The Neumann gap of a polyomino of 15 squares

· · A · · ·
· B C D E F
G H I J K ·
L M N · · ·
· O · · · ·

With ∂ψ/∂n = 0 on the boundary of these 15 unit squares, the continuum −∇² has λ₁ = 0. Bound λ₂. Where is its eigenfunction steepest?

Bounds are rounded outwards (lower ones down, upper ones up). Widths come from the printed bounds.

Let m be the mean of ψ on a square. Over adjacent pairs, Σ(m − m′)² ≤ ∫|∇ψ|², and the variance within the squares is at most ∫|∇ψ|²/π². Adding the variances between and within them gives 1/λ₂ ≤ 1/a + 1/π², where a is the gap of the squares' graph Laplacian.

Dropping BH, DJ, EK, LM and MN leaves a tree. Join every pair of squares by its path. By Cauchy–Schwarz, 15/a is at most the largest total length of the paths through one link.

link | smaller side | sizes | each side's summed distances to it | total length
CI | ABCDEF | 6, 9 | 8, 15 | 6×9 + 9×8 + 6×15 = 216
HI | GHLMO | 5, 10 | 6, 18 | 5×10 + 10×6 + 5×18 = 200
CD | DEF | 3, 12 | 3, 26 | 3×12 + 12×3 + 3×26 = 150
DE | EF | 2, 13 | 1, 38 | 2×13 + 13×1 + 2×38 = 115
GH | GL | 2, 13 | 1, 31 | 2×13 + 13×1 + 2×31 = 101
HM | MO | 2, 13 | 1, 31 | 2×13 + 13×1 + 2×31 = 101
IJ | JK | 2, 13 | 1, 26 | 2×13 + 13×1 + 2×26 = 91
EF | F | 1, 14 | 0, 51 | 14 + 51 = 65
GL | L | 1, 14 | 0, 44 | 14 + 44 = 58
MO | O | 1, 14 | 0, 44 | 14 + 44 = 58
JK | K | 1, 14 | 0, 39 | 14 + 39 = 53
AC | A | 1, 14 | 0, 31 | 14 + 31 = 45
BC | B | 1, 14 | 0, 31 | 14 + 31 = 45
IN | N | 1, 14 | 0, 28 | 14 + 28 = 42

So a ≥ 5/72 and λ₂ ≥ 0.0689. The full Laplacian has the diagonal (1, 2, 4, 3, 3, 1, 2, 4, 4, 3, 2, 2, 4, 2, 1). With 0.244 taken off it, the pivots are 0.756, 1.76, 1.86, 2.22, 2.31, 0.322, 1.76, 2.38, 2.19, 1.09, −1.93, 1.06, 1.98, 1.08, 0.0038. Only K's is negative, so a > 0.244 and λ₂ ≥ 0.238. From above, try a bilinear ψ with these corner values:

  ·   ·   3   2   ·   ·   ·
  ·  −5  −1   4  14  21  24
−13  −9  −4   4  13  20  24
−14 −12  −8  −1  12  16   ·
−15 −14 −12  −8   ·   ·   ·
  · −15 −15   ·   ·   ·   ·

Summed from A to O, ∫|∇ψ|² = (66 + 196 + 276 + 544 + 300 + 76 + 82 + 196 + 460 + 796 + 228 + 28 + 112 + 372 + 34)/6 = 1883/3, ∫ψ² = (168 + 910 + 156 + 3028 + 10554 + 17860 + 5224 + 2548 + 412 + 2158 + 8484 + 6820 + 4816 + 2076 + 7072)/36 = 36143/18 and ∫ψ = −3/4. Without its mean, ψ gives λ₂ ≤ 0.313. On triangles of diameter h, Crouzeix–Raviart elements with Liu's correction, and conforming linear ones, give these lower and upper bounds:

h | edges | lower | upper | width/upper | time
1 | 101 | 0.259 | 0.313 | 17% | 10 ms
1/2 | 382 | 0.273 | 0.294 | 7.1% | 20 ms
1/4 | 1484 | 0.2790 | 0.2867 | 2.7% | 50 ms
1/8 | 5848 | 0.2812 | 0.2843 | 1.1% | 0.3 s (also bounding λ₃ to λ₆)

As the last mesh also gives λ₃ ≥ 0.672, the level is simple. An accurate trial state spends these percentages of its kinetic energy in each square, uncertified:

 ·  ·  1  ·  ·  ·
 ·  5  9 13  8  2
 2  8 15 17  5  ·
 1  5  8  ·  ·  ·
 ·  1  ·  ·  ·  ·

D, I and J take 45% of it, on 20% of the area.